The magnetization curve of the spin-(½, 1) Heisenberg cross-coupled ladder

Each cell n ∈ ℤ has spins aₙ and bₙ of lengths ½ and 1 (ħ = 1), and

H = H₀ − h Sᶻ_total, with H₀ = Σₙ [aₙ·aₙ₊₁ + bₙ·bₙ₊₁ + 0.5 (aₙ·bₙ + aₙ·bₙ₊₁ + bₙ·aₙ₊₁)].

Bound M, the ground state's Sᶻ per cell, for h ≥ 0.

Bounds on energies, M and h are rounded outwards (lower ones down, upper ones up). Widths come from the printed bounds.

Let e(h) be the ground-state energy per cell. At h = 2.8, the translates of

K = a₂·a₃ + 0.4 b₁·b₂ + 0.6 b₂·b₃ + 0.5 a₃·b₃ + 0.5 a₂·b₃ + 0.1 b₁·a₂ + 0.4 b₂·a₃ − 1.7 aᶻ₂ − 1.1 aᶻ₃ − 0.4 bᶻ₁ − 1.4 bᶻ₂ − bᶻ₃

add up to H. The lowest sectors of K begin at −3.008 for total Sᶻ = 0 (26 states), −3.199 for 1 (22), −3.213 for 2 (13) and −2.937 for 3 (5). So e(2.8) ≥ −3.213.

Below, L ≤ e comes in the same way from clusters of up to nine spins, with optimized weights. These are separate certificates, which are not printed, and L(2.8) = −3.05 improves on the bound from K. A matrix-product state with ⟨H₀⟩ ≤ ε and magnetization m (both rounded safely) gives e ≤ U = ε − hm, rounded up. Reversing all spins shows that M ≥ 0 for h > 0. A ground state at h is a trial state at h′, so (h′ − h)M ≤ U(h) − L(h′), and the best h′ on each side gives the last column. A cluster certificate proves M = 1.5 for h > 4.844.

h | ε | m | U | L | proved M
0 | −2.0045 | 0 | −2.0045 | −2.091 | within ±0.19
0.4 | −1.9892 | 0.0672 | −2.016 | −2.107 | 0 to 0.28
0.8 | −1.9271 | 0.17 | −2.0631 | −2.156 | 0 to 0.39
1.2 | −1.8147 | 0.2822 | −2.1533 | −2.24 | 0.05 to 0.49
1.6 | −1.6491 | 0.4003 | −2.2895 | −2.369 | 0.16 to 0.61
2 | −1.4254 | 0.5245 | −2.4744 | −2.544 | 0.29 to 0.72
2.4 | −1.1395 | 0.6543 | −2.7098 | −2.777 | 0.42 to 0.86
2.8 | −0.7939 | 0.7872 | −2.998 | −3.05 | 0.56 to 0.97
3.2 | −0.4001 | 0.9186 | −3.3396 | −3.392 | 0.72 to 1.09
3.6 | 0.0291 | 1.0449 | −3.7325 | −3.772 | 0.85 to 1.19
4 | 0.4808 | 1.1638 | −4.1744 | −4.208 | 1.00 to 1.29
4.4 | 0.9627 | 1.2785 | −4.6627 | −4.69 | 1.13 to 1.37
4.8 | 1.6969 | 1.4372 | −5.2016 | −5.2088 | 1.27 to 1.496
5.2 | 2 | 1.5 | −5.8 | −5.8 | 1.5

The trial magnetization rises at every step of this grid until it saturates.

At h = 2.4, the rows 1.6 and 2.8 give (−2.369 + 2.7098)/0.8 ≤ M ≤ (−2.7098 + 3.05)/0.4. That interval depends on the cluster (a run of sites in the order a₁, b₁, a₂, …) as follows. The row b₁…b₃ beats the −3.213 of K on the same cluster, because K has simple weights in place of the optimal ones.

best of up to three clusters of each length, by the sum of both L | L(1.6) | L(2.8) | M(2.4) | width, as a part of saturation | time
a₁…b₂ | −2.844 | −3.367 | 0 to 1.5 | 100% | 0.06 s
b₁…b₃ | −2.622 | −3.199 | 0.10 to 1.23 | 75% | 0.1 s
a₁…b₃ | −2.476 | −3.147 | 0.29 to 1.10 | 54% | 0.3 s
b₁…b₄ | −2.431 | −3.096 | 0.34 to 0.97 | 42% | 1 s
a₁…b₄ | −2.386 | −3.081 | 0.40 to 0.93 | 35% | 1 s
first table (up to 9 spins) | −2.369 | −3.05 | 0.42 to 0.86 | 29% | 7 s

The rounded table can't prove an exactly flat plateau, but it limits how wide one can be. A state of magnetization M has ⟨H₀⟩ ≥ L + hM for every row of the first table. To be a ground state it must lie at or below every trial energy, which is possible only between the fields listed here for chosen values of M.

M | ⟨H₀⟩ ≥ | lowest h | highest h
0 | −2.091 | 0 | (−1.9271 + 2.091)/0.17 ≤ 0.97
1/2 | −1.544 | (−1.544 + 1.8147)/(0.5 − 0.2822) ≥ 1.24 | (−0.7939 + 1.544)/(0.7872 − 0.5) ≤ 2.62
1 | −0.172 | (−0.172 + 0.7939)/(1 − 0.7872) ≥ 2.92 | (0.4808 + 0.172)/(1.1638 − 1) ≤ 3.99